Barta's bound for the Heisenberg model on a 14-site fragment of the honeycomb lattice

For 14 spins 1/2, H = Σ Sᵢ·Sⱼ over 16 bonds: 1–2, 1–5, 2–6, 3–4, 3–7, 4–8, 5–9, 6–7, 6–10, 7–11, 8–12, 9–10, 10–13, 11–12, 11–14, 13–14. Bound the lowest energy E with total Sᶻ = 0, and the step from E to the lowest energy with Sᶻ = 1.

Bounds are rounded outwards (lower ones down, upper ones up) unless marked “about”. Errors and the step's range come from the printed bounds.

Rotating the sublattice {1,3,6,8,9,11,13} by π about z (Marshall) makes every exchange element −1/2, so E ≥ min Hψ/ψ for any ψ > 0 on the 3432 configurations with 7 spins down. By Lieb–Mattis the ground state has spin (7 − 7)/2 = 0, so E is its energy. If a counts antiparallel bonds, ψ = 1 has Hψ/ψ = 4 − a. As a is at most 16 and averages 16×2×7×7/(14×13) = 112/13, −12 ≤ E ≤ −4.615.

Take ψ = tᵃ with t = 1.36. Exchanging an antiparallel bond's spins adds −½t^(the change in a) to the diagonal energy. The worst configuration at each a:
a | configurations | down spins of the worst | Hψ/ψ
16 | 2 | {1,3,6,8,9,11,13} | −4 − ½(7t⁻² + 6t⁻³ + 3t⁻⁴) ≥ −7.524
14 | 22 | {2,3,5,8,10,11,13} | −3 − ½(2 + 3t⁻¹ + 7t⁻² + 2t⁻³) ≥ −7.393
13 | 36 | {1,2,3,8,9,11,13} | −2.5 − ½(t³ + 1 + 3t⁻¹ + 6t⁻² + 2t⁻³) ≥ −7.381
12 | 182 | {1,3,7,8,9,11,13} | −2 − ½(t⁴ + 2 + 4t⁻¹ + 5t⁻²) ≥ −7.533
11 | 332 | {1,5,6,7,8,11,13} | −1.5 − ½(t³ + t² + 3 + 4t⁻¹ + 2t⁻²) ≥ −7.194
10 | 566 | {1,3,5,7,8,11,13} | −1 − ½(t⁴ + 2t² + t + 1 + 2t⁻¹ + 3t⁻²) ≥ −7.287
9 | 656 | {1,3,6,7,8,10,13} | −0.5 − ½(t⁴ + t³ + t² + t + 3 + 2t⁻²) ≥ −7.114
8 | 622 | {1,3,5,7,11,12,13} | −½(t⁴ + 4t² + 2t + t⁻²) ≥ −7.041
7 | 520 | {3,5…10} | 0.5 − ½(t⁴ + 2t³ + t² + 2 + t⁻²) ≥ −5.922
6 | 322 | {2,4,6,8,9,10,12} | 1 − ½(t⁴ + 2t³ + 3t²) ≥ −6.001
5 | 132 | {3…7,9,10} | 1.5 − ½(t⁴ + 2t³ + 2t²) ≥ −4.576
4 | 34 | {1…7} | 2 − ½(2t⁴ + 2t²) ≥ −3.271
3 | 4 | {1,2,5,6,7,9,10} | 2.5 − ½(t³ + t² + t) ≥ −0.363
2 | 2 | {1,2,5,6,9,10,13} | 3 − ½(t⁴ + t²) ≥ 0.364
So E ≥ −7.533. Raising t worsens the row a = 12, and lowering it a = 16. Numerically, those values of a hold 22% and 12% of the true state's weight.

For comparison, H is the sum of the stars of 2 and 3 bonds around {1,3,6,8,9,11,13}, with the minima −(2 + 2)/4 and −(3 + 2)/4, so E ≥ −5×1 − 2×1.25 = −7.5.

The eigenvector certifies −6.76125 ≤ E ≤ −6.76124. Barta's and Rayleigh's bounds, each optimized, with parameters counted after symmetry and errors relative to that upper end:
  tᵃ (1 parameter): −7.531 (11%) and −6.473 (4.3%)
  a factor per bond (9 parameters, 0.1 s): −7.256 (7.3%) and −6.547 (3.2%)
  + pairs at distance 2 (20 parameters, 0.3 s): −7.127 (5.4%) and −6.650 (1.6%)
  + all pairs (42 parameters, 0.2 s): −6.956 (2.9%) and −6.745 (0.24%)
Rayleigh's best t is about 1.606, and at its unrounded value Barta's bound is about −10.3.

With 6 spins down, such functions give [−6.59, −6.304]. So by them alone the singlet–triplet gap lies between −6.59 + 6.745 = 0.155 and −6.304 + 6.956 = 0.652. That sector's eigenvector certifies [−6.32238, −6.32237], and the two eigenvectors narrow the difference to [0.43886, 0.43888].